A particle in a polyomino of 16 squares

A B C D E ·
F G H I J K
L M N O P ·

A to P are unit squares. Bound the lowest eigenvalue λ of the continuum −∇² in the lettered region, with ψ = 0 on its walls. How is the kinetic energy shared between the directions?

Bounds, including the ranges in percent, are rounded outwards (lower ones down, upper ones up). Gaps and those ranges come from the printed bounds.

Enlarging the region lowers λ, so the enclosing 6×3 box gives λ ≥ π²(1/36 + 1/9) ≥ 1.370. Rounding it into a disc of the same area 16 also lowers it (Faber–Krahn), so λ ≥ 2.4048²π/16 ≥ 1.135. Along a wall-to-wall chord of length ℓ, the kinetic energy is at least π²/ℓ² per unit probability. Summed over the axis-parallel chords through a point, 1/ℓ² is 1/36 + 1/9 = 5/36 in F, G, H, I and J; 1/25 + 1/9 = 34/225 in A, B, C, D, E, L, M, N, O and P; 1/36 + 1 = 37/36 in K. So λ ≥ 5π²/36 ≥ 1.370.

The inscribed 5×3 rectangle ABCDEFGHIJLMNOP gives λ ≤ 34π²/225 ≤ 1.492.

Hersch's method gives each shared edge its own number p, and adds p∫ψ² over that edge to the energy on one side and −p∫ψ² on the other, which changes nothing in total. Each square then separates into intervals with these Robin coefficients at their ends (∞ at walls), and λ is at least the lowest square's level. The table gives each interval's two coefficients and its ground state, with rounded constants and coordinates measured within the square, and adds up the exact levels, each rounded down.

square | x ends: ground state | y ends: ground state | level ≥
A | (∞, −0.873): sin(0.609x) | (−0.605, ∞): sin(1.05(1−y)) | 0.3714 + 1.0955 = 1.4669
B | (0.873, −0.226): cos(0.607x − 0.96) | (−0.604, ∞): sin(1.05(1−y)) | 0.3682 + 1.0981 = 1.4663
C | (0.226, 0.157): cos(0.608x − 0.36) | (−0.605, ∞): sin(1.05(1−y)) | 0.3700 + 1.0955 = 1.4655
D | (−0.157, 0.684): cos(0.596x + 0.26) | (−0.599, ∞): sin(1.05(1−y)) | 0.3556 + 1.1109 = 1.4665
E | (−0.684, ∞): sin(0.944(1−x)) | (−0.8, ∞): sin(0.759(1−y)) | 0.8902 + 0.5765 = 1.4667
F | (∞, −0.874): sin(0.607x) | (0.605, 0.605): cos(1.05y − 0.52) | 0.3686 + 1.0972 = 1.4658
G | (0.874, −0.225): cos(0.608x − 0.96) | (0.604, 0.604): cos(1.05y − 0.52) | 0.3702 + 1.0956 = 1.4658
H | (0.225, 0.156): cos(0.607x − 0.36) | (0.605, 0.605): cos(1.05y − 0.52) | 0.3681 + 1.0972 = 1.4653
I | (−0.156, 0.719): cos(0.615x + 0.25) | (0.599, 0.599): cos(1.04y − 0.52) | 0.3780 + 1.0874 = 1.4654
J | (−0.719, 2.916): sin(0.241(1−x) + 0.082) | (0.8, 0.8): cos(1.19y − 0.59) | 0.0578 + 1.4077 = 1.4655
K | (−2.916, ∞): sinh(2.90(1−x)) | (∞, ∞): sin(πy) | −8.4004 + 9.8696 = 1.4692
L | (∞, −0.873): sin(0.609x) | (∞, −0.605): sin(1.05y) | 0.3714 + 1.0955 = 1.4669
M | (0.873, −0.226): cos(0.607x − 0.96) | (∞, −0.604): sin(1.05y) | 0.3682 + 1.0981 = 1.4663
N | (0.226, 0.157): cos(0.608x − 0.36) | (∞, −0.605): sin(1.05y) | 0.3700 + 1.0955 = 1.4655
O | (−0.157, 0.684): cos(0.596x + 0.26) | (∞, −0.599): sin(1.05y) | 0.3556 + 1.1109 = 1.4665
P | (−0.684, ∞): sin(0.944(1−x)) | (∞, −0.8): sin(0.759y) | 0.8902 + 0.5765 = 1.4667

Hence λ ≥ 1.4653, set by H. Subdividing tightens this. Each row below uses the optimal p on its grid for the lower bound, and Rayleigh–Ritz with piecewise biquadratic functions for the upper one. Graded parts grow as 1:3:5:… from both ends.

parts per side | numbers p | functions | lower | upper | gap/upper | time
1 | 23 | 47 | 1.4658 | 1.4775 | 0.79% | 10 ms
2 equal | 110 | 221 | 1.4678 | 1.4748 | 0.47% | 30 ms
4 equal | 476 | 953 | 1.4706 | 1.4740 | 0.23% | 50 ms
8 equal | 1976 | 3953 | 1.4722 | 1.4738 | 0.11% | 0.2 s
8 graded | 1976 | 3953 | 1.47291 | 1.47361 | 0.048% | 0.2 s
16 graded | 8048 | 16097 | 1.47337 | 1.47358 | 0.014% | 0.9 s

The certificate's 1.4653 closes 92% of the gap between the chords' 1.370 and the upper bound 1.47358.

Let T be the ground state's kinetic energy along the x axis. Multiplying that term by t is the same as dividing lengths along the axis by √t, and the new level is at most 1.47358 + (t − 1)T.

t | lower | upper | hence
0.25 | 1.1930 | 1.1931 | T ≤ 0.375
0.64 | 1.3399 | 1.3402 | T ≤ 0.372
0.81 | 1.4031 | 1.4034 | T ≤ 0.371
1.21 | 1.5502 | 1.5507 | T ≥ 0.364
1.44 | 1.6339 | 1.6345 | T ≥ 0.364
4 | 2.5393 | 2.5412 | T ≥ 0.355

With 1.47337 ≤ λ ≤ 1.47358, T is 24% to 26% of λ along x (the best trial state has 25.0%).